Lowest level of a quantum-well structure with 450 meV barriers

In this cross-section the outer rectangles reach to infinity. The inner columns are 8, 6 and 8 nm wide, and the inner rows, from the top, 6, 5 and 8 nm high.

  1    2   [3]   4    5
  6   [7]  [8]  [9]  10
 11   12  [13] [14]  15
 16  [17] [18] [19] [20]
 21   22   23   24   25

Brackets mark the well material, with V = 0 and effective mass m = 0.025. Elsewhere V = 450 meV and m = 0.067. Bound the lowest level E of −∇·c∇ + V in the plane, where c = (38.1/m) meV·nm², and its binding energy below the continuum of the quantum wells. Then bound the probabilities of some well-occupied rectangles.

Bounds, including those on the binding energy and probabilities, are rounded outwards (lower ones down, upper ones up). Gaps, binding energies and the probabilities' ranges come from the printed bounds.

In meV and nm, c = 1524 in the well and 568.7 outside. Motion along any one column or row costs at least that line's one-dimensional lowest level ε.

line | well widths | ε ≥
column 1, 6, 11, 16, 21 | no well | 450
column 2, 7, 12, 17, 22 | 6 nm and 8 nm | 80.3
column 3, 8, 13, 18, 23 | unbounded | 0
column 4, 9, 14, 19, 24 | 19 nm | 24.2
column 5, 10, 15, 20, 25 | 8 nm | 80.3
row 1, 2, 3, 4, 5 | 6 nm | 112.2
row 6, 7, 8, 9, 10 | 22 nm | 19.2
row 11, 12, 13, 14, 15 | 14 nm | 38.2
row 16, 17, 18, 19, 20 | unbounded | 0
row 21, 22, 23, 24, 25 | no well | 450

The outermost lines put the continuum's edge between 80.393 and 80.394. With ε as the potential along the other axis, and the smaller c throughout, the adiabatic bound is E ≥ 26.4 by columns and 28.2 by rows. Hard walls around a 14×19 nm rectangle give E ≤ 1524×557π²/70756 ≤ 118.5, too high to show binding.

Hersch's method gives each shared border its own number p, and adds p∫ψ² over that border to the energy on one side and −p∫ψ² on the other, which changes nothing in total. Each rectangle then separates into intervals with these Robin coefficients at their ends (c∂ψ/∂n + pψ = 0), and E is at least the lowest rectangle's level. The table gives each interval's two coefficients and its ground state, with rounded constants and coordinates measured within the rectangle, and adds up the exact levels, each rounded down.

rectangle | x ends: ground state | y ends: ground state | level ≥
1 | (open, −30): exp(0.0528x) | (−470, open): exp(−0.827y) | 450 − 1.6 − 388.5 = 59.9
2 | (30, −350): cosh(0.616x + 0.086) | (−320, open): exp(−0.563y) | 450 − 215.5 − 180.1 = 54.4
3 | (350, 260): cos(0.234x − 0.78) | (−230, open): exp(−0.151y) | 83.5 − 34.8 = 48.7
4 | (−260, 70): cosh(0.458(8−x) + 0.28) | (−400, open): exp(−0.703y) | 450 − 119.1 − 281.4 = 49.5
5 | (−70, open): exp(−0.123x) | (−470, open): exp(−0.827y) | 450 − 8.7 − 388.5 = 52.8
6 | (open, −520): exp(0.914x) | (460, 470): sin(0.379(6−y) + 0.43) | 450 − 475.6 + 81.6 = 56.0
7 | (520, −240): sinh(0.146x + 0.46) | (270, 320): cos(0.232y − 0.65) | −32.4 + 81.7 = 49.3
8 | (240, 10): cos(0.145x − 0.83) | (−50, 230): cos(0.109y + 0.29) | 32.1 + 18.0 = 50.1
9 | (−10, 500): sin(0.140(8−x) + 0.40) | (−90, 400): sin(0.114(6−y) + 0.41) | 29.8 + 19.7 = 49.5
10 | (−500, open): exp(−0.879x) | (110, 470): sin(0.299(6−y) + 0.35) | 450 − 439.7 + 50.9 = 61.2
11 | (open, −30): exp(0.0528x) | (−460, −460): cosh(0.834y − 2.1) | 450 − 1.6 − 395.8 = 52.6
12 | (30, −360): cosh(0.633x + 0.084) | (−280, −270): cosh(0.550(5−y) − 1.3) | 450 − 228.0 − 172.2 = 49.8
13 | (360, −20): sin(0.152x + 0.57) | (20, 50): cos(0.0945y − 0.14) | 35.2 + 13.5 = 48.7
14 | (20, 370): sin(0.142(8−x) + 0.53) | (10, 90): cos(0.110y − 0.059) | 30.6 + 18.5 = 49.1
15 | (−370, open): exp(−0.651x) | (−290, −110): cosh(0.522(5−y) − 0.39) | 450 − 240.8 − 155.1 = 54.1
16 | (open, −500): exp(0.879x) | (340, 460): sin(0.292(8−y) + 0.35) | 450 − 439.7 + 48.6 = 58.9
17 | (500, −200): sinh(0.111x + 0.35) | (480, 280): cos(0.212y − 0.98) | −18.8 + 68.3 = 49.5
18 | (200, −20): cos(0.120x − 0.83) | (480, −20): sin(0.134y + 0.40) | 21.9 + 27.3 = 49.2
19 | (20, 170): cos(0.112x − 0.12) | (480, −10): sin(0.139y + 0.41) | 19.2 + 29.2 = 48.4
20 | (−170, open): exp(−0.112x) | (470, 290): cos(0.212y − 0.97) | −19.0 + 68.7 = 49.7
21 | (open, −330): exp(0.580x) | (open, −340): exp(0.598y) | 450 − 191.6 − 203.3 = 55.1
22 | (330, −40): sin(0.0974x + 0.17) | (open, −480): exp(0.844y) | 450 + 5.3 − 405.2 = 50.1
23 | (40, −10): cos(0.0826x − 0.71) | (open, −480): exp(0.844y) | 450 + 3.8 − 405.2 = 48.6
24 | (10, 50): cos(0.107x − 0.16) | (open, −480): exp(0.844y) | 450 + 6.4 − 405.2 = 51.2
25 | (−50, open): exp(−0.0879x) | (open, −470): exp(0.827y) | 450 − 4.4 − 388.5 = 57.1

Hence E ≥ 48.4, set by rectangle 19. Subdividing tightens this. Each row below uses the optimal p on its grid for the lower bound, and Rayleigh–Ritz with piecewise biquadratic functions for the upper one. Those end in exponential tails.

parts per inner side | per open side | numbers p | lower | upper | gap/binding | time
1 | 1 | 40 | 49.31 | 57.56 | 29% | 5 ms
2 | 2 | 180 | 50.82 | 52.17 | 4.7% | 20 ms
4 | 4 | 760 | 51.39 | 51.72 | 1.1% | 60 ms
8 | 8 | 3120 | 51.587 | 51.669 | 0.29% | 0.4 s
16 | 17 | 13284 | 51.642 | 51.664 | 0.077% | 2.2 s

It binds by 28.729 to 28.752 meV (the table divides by the first), where the adiabatic bound allows 52.2 and the certificate 32.0.

Add a potential ±v where the ground state has probability P. As a trial state it gives E(±v) ≤ E ± vP, so with E ≤ 51.664, Hersch's lower bounds on E(+v) and E(−v) confine P.

place | v | E(+v) ≥ | E(−v) ≥ | proved range of P | best trial state
19 | 5 | 52.578 | 50.537 | 18.2% to 22.6% | 20.4%
14 | 5 | 52.447 | 50.698 | 15.6% to 19.4% | 17.5%
18 | 5 | 52.279 | 50.857 | 12.3% to 16.2% | 14.2%
13 | 5 | 52.214 | 50.940 | 11.0% to 14.5% | 12.7%
the barrier | 5 | 51.748 | 51.423 | 1.6% to 4.9% | 3.3%